The muonic molecule ddμ with rounded masses: a lower bound from the local energy, built term by term

Particles 1, 2 and 3 move with masses 18, 18 and 1 and charges 1, 1 and −1, and their centre of mass is at rest. The distances of 1 and 2 from 3 are a and b, and from each other u. Throughout, ∇² stands for Σ∇ᵢ²/mᵢ and ∇f·∇g for Σ∇ᵢf·∇ᵢg/mᵢ, summed over the moving particles. E is the ground-state energy. In units with ħ = 1, in which the Coulomb energy of unit charges at unit distance is 1,
  H = −∇²/2 + V, with V = −1/a − 1/b + 1/u.
A large variational calculation gives E ≈ −0.531702 (computed), and the continuum starts at −9/19. The task is to prove a lower bound without a basis set.

Use Hylleraas's coordinates s = a + b, t = a − b and u. Let p = ab, and let c = (a² + b² − u²)/(2ab) be the cosine of the angle at 3. So V = 1/u − s/p, and the configurations are |t| ≤ u ≤ s. The lowest state is unique and has no nodes, so it is a function of s, t and u that is even in t. With Δ = ∇²,
  |∇s|² = 19/9 + 2c, |∇t|² = 19/9 − 2c, |∇u|² = 1/9, ∇s·∇t = 0, ∇s·∇u = s(1 − c)/(18u), ∇t·∇u = t(1 + c)/(18u), Δs = 19s/(9p), Δt = −19t/(9p), Δu = 2/(9u).

The local energy of φ = exp(−S) is
  W = Hφ/φ = V + ΔS/2 − |∇S|²/2.
For any state ψ of this form, integration by parts gives ⟨ψ|H − W|ψ⟩ = ∫|∇ψ − ψ∇φ/φ|²/2 ≥ 0, so E ≥ inf W (Barta's inequality). Here S must be finite inside the region. It may have cusps, but no kink across a surface, which would add a delta function to W. W is concave in the coefficients of S, so optimizing them is a convex problem with one constraint for each configuration, and only a few constraints are active. Adding a multiple of f to S changes W at the rate Δf/2 − ∇S·∇f. It can raise the best bound by at most its coefficient times the sum of these rates, weighted by the active constraints' Lagrange multipliers. Limits are for ε → 0⁺. Where W diverges, the constraint is that its leading coefficient is not negative, and the rates are those of that coefficient. The rates use the printed coefficients. Multipliers and optimized values are only computed. The multipliers add up to 1, apart from those where W diverges, and negligible ones are left out. “Proved” means that W ≥ the bound, with its denominators cleared, was verified rigorously for all configurations by Bernstein subdivision. Proved bounds are rounded down, and the gaps and their percentages come from the bounds and E as printed.

Start with S = αs + βu, for which
  W = (β + 9)/(9u) − 19α²/18 − β²/18 − αβs(1 − c)/(18u) + (19α − 18)s/(18p) − α²c.
With β = 0 and α = 0.95, E ≥ −1.86 is proved, which leaves a gap of 1.3 to the computed E.
At the optimum, the active constraints are:
  (1) s = 2/ε, t = 1/ε, u = 1/ε (both far away, in line on the same side of 3): W → −37α²/18 − β²/18, multiplier 1
  (2) s = 2 + ε, t = 2, u = 2 (particle 2 at 3, in line on the same side of 3): εW → 19α/9 − 2, multiplier 1.8

Each new term comes from a scan of simple ones, with constants sized from the variational wave function. Every candidate in turn is added, with all the coefficients roughly optimized, and one is picked by how much of the gap it closes, with a penalty for a long Δf. The other candidates shown are sampled afterwards, favouring those that gain, but leaving out any that beat it or nearly tie. Pairs of the candidates shown are tried too, though some may be skipped. A pair is kept only if it looks clearly better than those tried that include the term picked and have no tiny coefficient. The search also tries dropping a term that it added earlier, or changing any constant in it. These tries are reported only when they are adopted.

Round 1. About 55 candidates are tried for a term γf, including these:
  f = t²/(2 + s + u), Δf = 2(19 − 18c)/(9(2 + s + u)) − 38t²/(9p(2 + s + u)) − 2t²(2 + c)/(9u(2 + s + u)²) − 19st²/(9p(2 + s + u)²) + 2st²(1 − c)/(9u(2 + s + u)³) + 4t²(10 + 9c)/(9(2 + s + u)³).
  f = st²/(s² + t²), Δf = 2s(s⁶ − 117s⁴t² + 36s⁴u² − 77s²t⁴ − 144s²t²u² + 41t⁶ + 108t⁴u²)/(9(s² + t²)³(s² − t²)).
  f = a²/(5 + a) + b²/(5 + b), Δf = 19/(3(5 + a)) − 19a/(3(5 + a)²) + 19a²/(9(5 + a)³) + 19/(3(5 + b)) − 19b/(3(5 + b)²) + 19b²/(9(5 + b)³).
  f = t⁴/(1 + s)³, Δf = 4t²(19 − 18c)/(3(1 + s)³) − 76t⁴/(9p(1 + s)³) − 19st⁴/(3p(1 + s)⁴) + 4t⁴(19 + 18c)/(3(1 + s)⁵).
  f = t⁴/(10 + s)³, Δf = 4t²(19 − 18c)/(3(10 + s)³) − 76t⁴/(9p(10 + s)³) − 19st⁴/(3p(10 + s)⁴) + 4t⁴(19 + 18c)/(3(10 + s)⁵).
With all the coefficients optimized again:
  f | rates at (1), (2) | weighted sum | best γ | bound
  t²/(2 + s + u) | 0.43, −1.6 | −2.5 | no gain (meaning under about 1% of what is left to gain)
  st²/(s² + t²) | 0.47, −1.1 | −1.5 | −0.17 | −1.61
  a²/(5 + a) + b²/(5 + b) | −3.9, 0 | −3.9 | −1.4 | −0.96
  t⁴/(1 + s)³ | 0.73, −3.8 | −6.1 | no gain
  t⁴/(10 + s)³ | 0.73, −0.044 | 0.65 | no gain
Keep a²/(5 + a) + b²/(5 + b), so that S = αs + βu + γ(a²/(5 + a) + b²/(5 + b)).
With γ = −1.4, β = 0.7 and α = 1.2, E ≥ −0.97 is proved, which leaves a gap of 0.44.
At the optimum, the active constraints are:
  (1) s = 2.77, t = 1.83, u = 1.83 (in line on the same side of 3): multiplier 0.88
  (2) s = 531.2, t = 530, u = 531.2 (in line on opposite sides of 3): multiplier 0.12

Round 2. About 55 candidates are tried for a term δf, including these:
  f = ln(10 + t²), Δf = 2(19 − 18c)/(9(10 + t²)) − 38t²/(9p(10 + t²)) + 4t²(18c − 19)/(9(10 + t²)²).
  f = t²u/(1 + s)², Δf = 2t²(2 + c)/(9u(1 + s)²) + 2u(19 − 18c)/(9(1 + s)²) − 38t²u/(9p(1 + s)²) + 2st²(c − 1)/(9u(1 + s)³) − 38st²u/(9p(1 + s)³) + 2t²u(19 + 18c)/(3(1 + s)⁴).
  f = u/(5 + s)², Δf = 2/(9u(5 + s)²) + 2s(c − 1)/(9u(5 + s)³) − 38su/(9p(5 + s)³) + 2u(19 + 18c)/(3(5 + s)⁴).
  f = ln(1 + t²), Δf = 2(19 − 18c)/(9(1 + t²)) − 38t²/(9p(1 + t²)) + 4t²(18c − 19)/(9(1 + t²)²).
  f = t²/(3 + u)², Δf = 2(19 − 18c)/(9(3 + u)²) − 38t²/(9p(3 + u)²) − 4t²(2 + c)/(9u(3 + u)³) + 2t²/(3(3 + u)⁴).
  f = a²/(2 + a) + b²/(2 + b), Δf = 19/(3(2 + a)) − 19a/(3(2 + a)²) + 19a²/(9(2 + a)³) + 19/(3(2 + b)) − 19b/(3(2 + b)²) + 19b²/(9(2 + b)³).
  f = ln(5 + s + u), Δf = 2/(9u(5 + s + u)) + 19s/(9p(5 + s + u)) − 2(10 + 9c)/(9(5 + s + u)²) + s(c − 1)/(9u(5 + s + u)²).
With all the coefficients optimized again:
  f | rates at (1), (2) | weighted sum | best δ | bound
  ln(10 + t²) | −0.50, 0.0020 | −0.44 | −0.60 | −0.73
  t²u/(1 + s)² | −0.39, −2.3 | −0.62 | −0.23 | −0.91
  u/(5 + s)² | 0.0082, −0.000012 | 0.0072 | 37 | −0.76
  ln(1 + t²) | −1.6, 0.0020 | −1.4 | −0.095 | −0.85
  t²/(3 + u)² | −0.29, 0.0024 | −0.25 | −1.2 | −0.74
  a²/(2 + a) + b²/(2 + b) | −0.198, 1.56 | 0.013 | 1.1 | −0.95
  ln(5 + s + u) | −0.045, 0.0014 | −0.039 | −4.1 | −0.85
Keep ln(10 + t²), so that S = αs + βu + γ(a²/(5 + a) + b²/(5 + b)) + δ ln(10 + t²).
With δ = −0.6, γ = −1.03, β = 0.4 and α = 1.06, E ≥ −0.735 is proved, which leaves a gap of 0.20.
At the optimum, the active constraints are:
  (1) s = 2.64, t = 0, u = 1.8 (86° apart as seen from 3): multiplier 0.53
  (2) s = 2.88, t = 1.74, u = 1.74 (in line on the same side of 3): multiplier 0.28
  (3) s = 1/ε + 0.95, t = 1/ε, u = 1/ε + 0.09 (particle 1 far away, 36° apart as seen from 3): multiplier 0.19
Constraint (1) lies on t = 0, where
  W = −δ(s² − 2u²)/(5s²) + 2(19α − 18)/(9s) + (β + 9)/(9u) + 19δ/90 + 19γ/(3(5 + 0.5s)) − 19γs/(6(5 + 0.5s)²) + 19γs²/(36(5 + 0.5s)³) − 37(s² − u²)(α + γs/(5 + 0.5s) − 0.25γs²/(5 + 0.5s)²)²/(18s²) − (αu/s + β + γu/(5 + 0.5s) − 0.25γsu/(5 + 0.5s)²)²/18.

Round 3. About 55 candidates are tried for a term ηf, including these:
  f = t²/(20 + s + u), Δf = 2(19 − 18c)/(9(20 + s + u)) − 38t²/(9p(20 + s + u)) − 2t²(2 + c)/(9u(20 + s + u)²) − 19st²/(9p(20 + s + u)²) + 2st²(1 − c)/(9u(20 + s + u)³) + 4t²(10 + 9c)/(9(20 + s + u)³).
  f = t²u/(10 + s)², Δf = 2t²(2 + c)/(9u(10 + s)²) + 2u(19 − 18c)/(9(10 + s)²) − 38t²u/(9p(10 + s)²) + 2st²(c − 1)/(9u(10 + s)³) − 38st²u/(9p(10 + s)³) + 2t²u(19 + 18c)/(3(10 + s)⁴).
  f = ln(3 + t²), Δf = 2(19 − 18c)/(9(3 + t²)) − 38t²/(9p(3 + t²)) + 4t²(18c − 19)/(9(3 + t²)²).
  f = st²/(s² + t²).
  f = u/(1 + s), Δf = 2/(9u(1 + s)) + s(c − 1)/(9u(1 + s)²) − 19su/(9p(1 + s)²) + 2u(19 + 18c)/(9(1 + s)³).
With all the coefficients optimized again:
  f | rates at (1), (2), (3) | weighted sum | best η | bound
  t²/(20 + s + u) | 0.081, −0.19, −2.2 | −0.43 | −0.38 | −0.688
  t²u/(10 + s)² | 0.022, −0.042, −5.1 | −0.97 | −0.067 | −0.703
  ln(3 + t²) | 0.66, −0.81, 0 | 0.12 | no gain
  st²/(s² + t²) | 0.746, −0.867, −1.03 | −0.043 | no gain
  u/(1 + s) | 0.062, 0.20, 0 | 0.089 | 0.92 | −0.674
Keep u/(1 + s), so that S = αs + βu + γ(a²/(5 + a) + b²/(5 + b)) + δ ln(10 + t²) + ηu/(1 + s).
With η = 0.9, δ = −0.5, γ = −1.18, β = 0.06 and α = 1.21, E ≥ −0.681 is proved, which leaves a gap of 0.15.
At the optimum, the active constraints are:
  (1) s = 3.46, t = 2.03, u = 2.03 (in line on the same side of 3): multiplier 0.45
  (2) s = 2.6, t = 0, u = 2.6 (in line on opposite sides of 3): multiplier 0.26
  (3) s = 2.7, t = 0, u = 2 (96° apart as seen from 3): multiplier 0.15
  (4) s = 1/ε + 1.5, t = 1/ε, u = 1/ε (particle 1 far away, in line on the same side of 3): multiplier 0.14
Constraint (2) lies on s = u, t = 0, where
  W = (38α + β − 27)/(9u) + 37δ/90 + η/(9u(1 + u)) − 13η/(3(1 + u)²) + ηu/(9(1 + u)³) + 19γ/(3(5 + 0.5u)) − 19γu/(6(5 + 0.5u)²) + 19γu²/(36(5 + 0.5u)³) − (α + β + η/(1 + u) − ηu/(1 + u)² + γu/(5 + 0.5u) − 0.25γu²/(5 + 0.5u)²)²/18.

Round 4. About 50 candidates are tried for a term ζf, including these:
  f = t²/(20 + s + u).
  f = a²/(2 + a) + b²/(2 + b).
  f = t²/(5 + s²), Δf = 2(19 − 18c)/(9(5 + s²)) − 38t²/(9p(5 + s²)) − 2t²(19 + 18c)/(9(5 + s²)²) − 38s²t²/(9p(5 + s²)²) + 8s²t²(19 + 18c)/(9(5 + s²)³).
Two more from the sample are left out, because their weighted sums of rates are unreliable.
With all the coefficients optimized again:
  f | rates at (1), (2), (3), (4) | weighted sum | best ζ | bound
  t²/(20 + s + u) | −0.16, 0.16, 0.093, −1.2 | −0.18 | −0.35 | −0.639
  a²/(2 + a) + b²/(2 + b) | −0.43, 1.2, 0.44, −0.56 | 0.11 | 0.31 | −0.651
  t²/(5 + s²) | −0.071, 0.35, 0.19, 0 | 0.088 | 0.11 | −0.667
Keep t²/(20 + s + u), so that S = αs + βu + γ(a²/(5 + a) + b²/(5 + b)) + δ ln(10 + t²) + ηu/(1 + s) + ζt²/(20 + s + u).
With ζ = −0.35, η = 0.7, δ = −0.52, γ = −0.76, β = 0.2 and α = 1.04, E ≥ −0.645 is proved, which leaves a gap of 0.11.
At the optimum, the active constraints are:
  (1) s = 4.15, t = 2.49, u = 2.49 (in line on the same side of 3): multiplier 0.44
  (2) s = 2.88, t = 0, u = 2.11 (94° apart as seen from 3): multiplier 0.39
  (3) s = 2.1, t = 0, u = 2.1 (in line on opposite sides of 3): multiplier 0.13
  (4) s = 1/ε + 2.9, t = 1/ε, u = 1/ε + 0.9 (particle 1 far away, 68° apart as seen from 3): multiplier 0.03
  (5) s = 1/ε + 3, t = 1/ε, u = 1/ε + 2 (particle 1 far away, 109° apart as seen from 3): multiplier 0.01
  (6) s = 0.46 + ε, t = 0.46, u = 0.46 (particle 2 at 3, in line on the same side of 3): the coefficient of 1/ε in W, multiplier 0.074

Round 5. About 50 candidates are tried for a term κf, including these:
  f = t⁴/(5 + s)⁴, Δf = 4t²(19 − 18c)/(3(5 + s)⁴) − 76t⁴/(9p(5 + s)⁴) − 76st⁴/(9p(5 + s)⁵) + 20t⁴(19 + 18c)/(9(5 + s)⁶).
  f = ln(5 + s + u).
  f = t²/(5 + s + u), Δf = 2(19 − 18c)/(9(5 + s + u)) − 38t²/(9p(5 + s + u)) − 2t²(2 + c)/(9u(5 + s + u)²) − 19st²/(9p(5 + s + u)²) + 2st²(1 − c)/(9u(5 + s + u)³) + 4t²(10 + 9c)/(9(5 + s + u)³).
  f = t²/(5 + s)², Δf = 2(19 − 18c)/(9(5 + s)²) − 38t²/(9p(5 + s)²) − 38st²/(9p(5 + s)³) + 2t²(19 + 18c)/(3(5 + s)⁴).
  f = u²/(1 + s), Δf = 2/(3(1 + s)) + 2s(c − 1)/(9(1 + s)²) − 19su²/(9p(1 + s)²) + 2u²(19 + 18c)/(9(1 + s)³).
With all the coefficients optimized again:
  f | rates at (1), (2), (3), (4), (5), (6) | weighted sum | best κ | bound
  t⁴/(5 + s)⁴ | −0.0027, 0, 0, 0, 0, −0.0010 | −0.0013 | no gain
  ln(5 + s + u) | −0.099, 0.0024, 0.20, 0, 0, 0.36 | 0.010 | 3.5 | −0.616
  t²/(5 + s + u) | −0.340, 0.226, 0.447, 0.282, 0.939, −0.341 | −0.011 | no gain
  t²/(5 + s)² | −0.028, 0.036, 0.082, 0, 0, −0.071 | 0.0071 | 1.2 | −0.635
  u²/(1 + s) | 0.49, 0.058, −0.95, 0.98, 0.064, −0.21 | 0.13 | 0.15 | −0.628
Keep ln(5 + s + u), so that S = αs + βu + γ(a²/(5 + a) + b²/(5 + b)) + δ ln(10 + t²) + ηu/(1 + s) + ζt²/(20 + s + u) + κ ln(5 + s + u).
With κ = 3.5, ζ = −0.54, η = 0.7, δ = −0.73, γ = −0.1, β = −0.3 and α = 0.441, E ≥ −0.62 is proved, which leaves a gap of 0.088.

In all, S = 0.441s − 0.3u − 0.1(a²/(5 + a) + b²/(5 + b)) − 0.73 ln(10 + t²) + 0.7u/(1 + s) − 0.54t²/(20 + s + u) + 3.5 ln(5 + s + u)
gives E ≥ −0.62. The gap is 6.6% of the first one, and 150% of the binding energy. Optimized, all the terms give −0.616, and leaving out one that was added earlier would give:
  without a²/(5 + a) + b²/(5 + b): −0.629
  without ln(10 + t²): −0.726
  without u/(1 + s): −0.646
  without t²/(20 + s + u): −0.674